Moment hierarchy for the spin-1/2 Heisenberg model on a four-coordinated tetragonal net, J = (0.6, 1)

Spins 1/2 sit on an infinite four-coordinated tetragonal net. Its 3D cell has four sites (A1 to A4), and A4(0,0,1) is A4 shifted by (0,0,1) cells. Each cell's eight bonds form two symmetry classes:
class 1, J₁ = 0.6: A1–A4, A1–A4(0,0,1), A2–A3, A2–A3(0,0,1) (making chains)
class 2, J₂ = 1: A1–A2, A1–A3(0,−1,−1), A2–A4(1,0,1), A3–A4(1,1,0) (making chains)
H = Σ J Sᵢ·Sⱼ counts each bond once, with ħ = 1. Bound the ground-state energy per site, e.

Bounds and proved ranges are rounded outwards (lower ends down, upper ends up), and a tiny safety margin can shift even round values. Gaps and percentages come from the printed numbers.

Let c₁, c₂ be the means of ⟨S·S⟩ over each class. Then e = 0.6 c₁ + c₂. Squares give a first bound. Their four-spin terms cancel by S×S = iS, and an unbonded pair is given its extreme S·S.
Let S be A1's spin, and L₁ the sum over A4, A4(0,0,1) and L₂ the sum over A2, A3(0,−1,−1). For U = −2.4 S − 0.3 L₁ − 0.5 L₂ + iS×(0.5 L₁ + L₂) and V = 1.2 + S·(0.5 L₁ + L₂),
  0 ≤ U†·U + V² = 5.76 + 4.49 S·L₁ + 7.6 S·L₂ + 0.2775 L₁² + 1.05 L₁·L₂ + L₂².
On average S·L₁ = 2c₁, S·L₂ = 2c₂, L₁² ≤ 2, L₁·L₂ ≤ 1 and L₂² ≤ 2, so 8.98 c₁ + 15.2 c₂ ≥ −9.365.
Multiplying by 5/76 gives e ≥ −0.61612 + R, with the remainder R = 0.00922 c₁ (rounded away from zero). Since c₁ ≥ −3/4, R ≥ −0.00692. So e ≥ −0.6231.

Any state bounds e from above. These repeat a unit along the given cell vectors, perhaps with commuting or disjoint gates on top, so that interval arithmetic can evaluate them on the infinite lattice.
optimized unit | repeated by | e ≤
eight unentangled spins | (1,1,0) (1,−1,−1) (0,0,1) | −0.4 + 10⁻⁶
eight spins with 16 commuting gates exp(−iθSᶻSᶻ), one a bond, in local axes | (1,1,0) (1,−1,−1) (0,0,1) | −0.5224
two 12-site clusters | (1,1,0) (1,−1,0) (0,0,3) | −0.4977
two 12-site clusters joined by six 4-site gates | (1,1,0) (1,−1,−1) (0,0,3) | −0.5237

The matrix ⟨P†Q⟩ over any list of operators is positive semidefinite in every state. A ground state averaged over symmetries keeps its energy, so entries can be equated under translations and 8 point operations, and many vanish or coincide by spin symmetries and time reversal. Optimizing over the remaining entries, or moments, is a semidefinite program, whose dual certificate is verified in interval arithmetic. The list is centred on A1, with 1 included, and reach is the sum of an operator's sites' distances from the centre, in bonds. For example, with A1, A4, A2 as sites 0 to 2, the matrix's real part, summed over components, includes
P \ Q | S₀ | S₁ | S₂ | iS₀×S₁ | iS₀×S₂
S₀ | 3/4 | c₁ | c₂ | −c₁ | −c₂
S₁ | c₁ | 3/4 | ⟨S₁·S₂⟩ | c₁ | 0
S₂ | c₂ | ⟨S₁·S₂⟩ | 3/4 | 0 | c₂
iS₀×S₁ | −c₁ | c₁ | 0 | 3/8 − (1/2)c₁ | (1/2)⟨S₁·S₂⟩
iS₀×S₂ | −c₂ | 0 | c₂ | (1/2)⟨S₁·S₂⟩ | 3/8 − (1/2)c₂

rung | operators added (how many) | moments | e ≥ | relative gap to −0.5237 | uncertified c₁, c₂ | seconds
1 | Sᵢ to reach 1 (5) | 6 | −1.2001 | 129% | −0.750, −0.750 | <0.1
2 | Sᵢ to reach 3 (47) | 106 | −1.2001 | 129% | −0.750, −0.750 | <0.1
3 | Sᵢ·Sⱼ on bonds to reach 3 (16) | 148 | −0.8004 | 53% | −0.488, −0.507 | <0.1
4 | Sᵢ×Sⱼ on bonds to reach 5 (52) | 574 | −0.5745 | 9.7% | −0.274, −0.410 | 0.1
5 | rank-2 SᵢSⱼ on bonds to reach 3 (16) | 574 | −0.5745 | 9.7% | −0.274, −0.410 | 0.1
6 | products of spins two steps apart to reach 2 (54) | 1228 | −0.5648 | 7.8% | −0.264, −0.406 | 0.6
7 | three-spin products to reach 2 (24) | 1345 | −0.5631 | 7.5% | −0.268, −0.402 | 0.8
8 | Sᵢ to reach 4 (107); Sᵢ·Sⱼ on bonds to reach 5 (52); Sᵢ×Sⱼ on bonds to reach 7 (136); rank-2 SᵢSⱼ on bonds to reach 5 (52); three-spin products to reach 3 (72) | 4406 | −0.5549 | 6.0% | −0.263, −0.397 | 24
Rank 2 is the symmetric traceless part of the tensor product, and pairs two steps apart get all three products. Three-spin products live on connected triples, as Sᵢ(Sⱼ·Sₖ) and Sᵢ·(Sⱼ×Sₖ). The levels of a two-arm star require 2c₂ ≥ −1, but rungs 1, 2 and 3 have −1.500, −1.500 and −1.014. Rung 4 has −0.820.

Starting from rung 7's −0.5631, each group of operators is either dropped or extended by one shell, and the extensions' gains were used to choose rung 8:
operators | e ≥ if dropped | next reach (how many) | moments | e ≥ if extended
Sᵢ | −0.5824 | 4 (107) | 2009 | −0.5604
Sᵢ·Sⱼ on bonds | −0.5631 | 5 (52) | 1708 | −0.5631
Sᵢ×Sⱼ on bonds | −0.5818 | 7 (136) | 2803 | −0.5585
rank-2 SᵢSⱼ on bonds | −0.5631 | 5 (52) | 1708 | −0.5631
products of spins two steps apart | −0.5670 | not run | – | –
three-spin products | −0.5648 | 3 (72) | 1681 | −0.5604
Dropping Sᵢ costs most, 0.0193 or 49% of that rung's gap. Of the extensions that were run, that of Sᵢ×Sⱼ on bonds gains most, 0.0046 or 12% of that rung's gap. Adding Sᵢ·Sⱼ on bonds gained 0.3997 at first, but none of that is lost by dropping them now.

Rung 8 raises the −0.6231 worked out above to −0.5549, with a separate certificate that isn't printed. So −0.5549 ≤ e ≤ −0.5237, which is 0.1237 to 0.1549 below the unentangled state's −0.4. Quantum Monte Carlo on 1440 sites at temperature 1/40 gives an uncertified −0.5360 ± 0.0001, 61% of the way from the lower bound to the upper. Minimizing and maximizing a mean under rung 7 and e ≤ −0.5237 bounds it too.
symmetry-averaged mean | rung 8, uncertified | best trial state | proved range
c₁ | −0.263 | −0.227 | −0.388 to −0.112
c₂ | −0.397 | −0.388 | −0.457 to −0.291
S·S on A1–A1(0,0,1) (2 steps) | 0.167 | not run | −0.074 to 0.244
S·S on A1–A3 (2 steps) | 0.175 | not run | 0.035 to 0.241
S·S on A1–A2(0,0,−1) (3 steps) | −0.167 | not run | −0.326 to 0.119
S·S on A1–A4(0,0,−1) (3 steps) | −0.161 | not run | −0.355 to 0.159
S·S on A1–A4(1,0,0) (4 steps) | 0.168 | not run | not run

At other values of J₁, rung 7 and a state with commuting gates, its repeating unit and angles chosen afresh for each row, give these bounds, beside the rung's uncertified means:
J₁ | e ≥ | e ≤ | relative gap | c₁ | c₂ | S·S on A1–A1(0,0,1)
0 | −0.4615 | −0.4045 | 14% | 0.00 | −0.46 | 0.00
0.2 | −0.4802 | −0.4349 | 10% | −0.14 | −0.45 | 0.12
0.4 | −0.5152 | −0.4743 | 8.6% | −0.21 | −0.43 | 0.15
0.8 | −0.6213 | −0.5779 | 7.5% | −0.31 | −0.37 | 0.19
1 | −0.6871 | −0.6394 | 7.5% | −0.34 | −0.34 | 0.20
1.4 | −0.8336 | −0.7746 | 7.6% | −0.38 | −0.29 | 0.20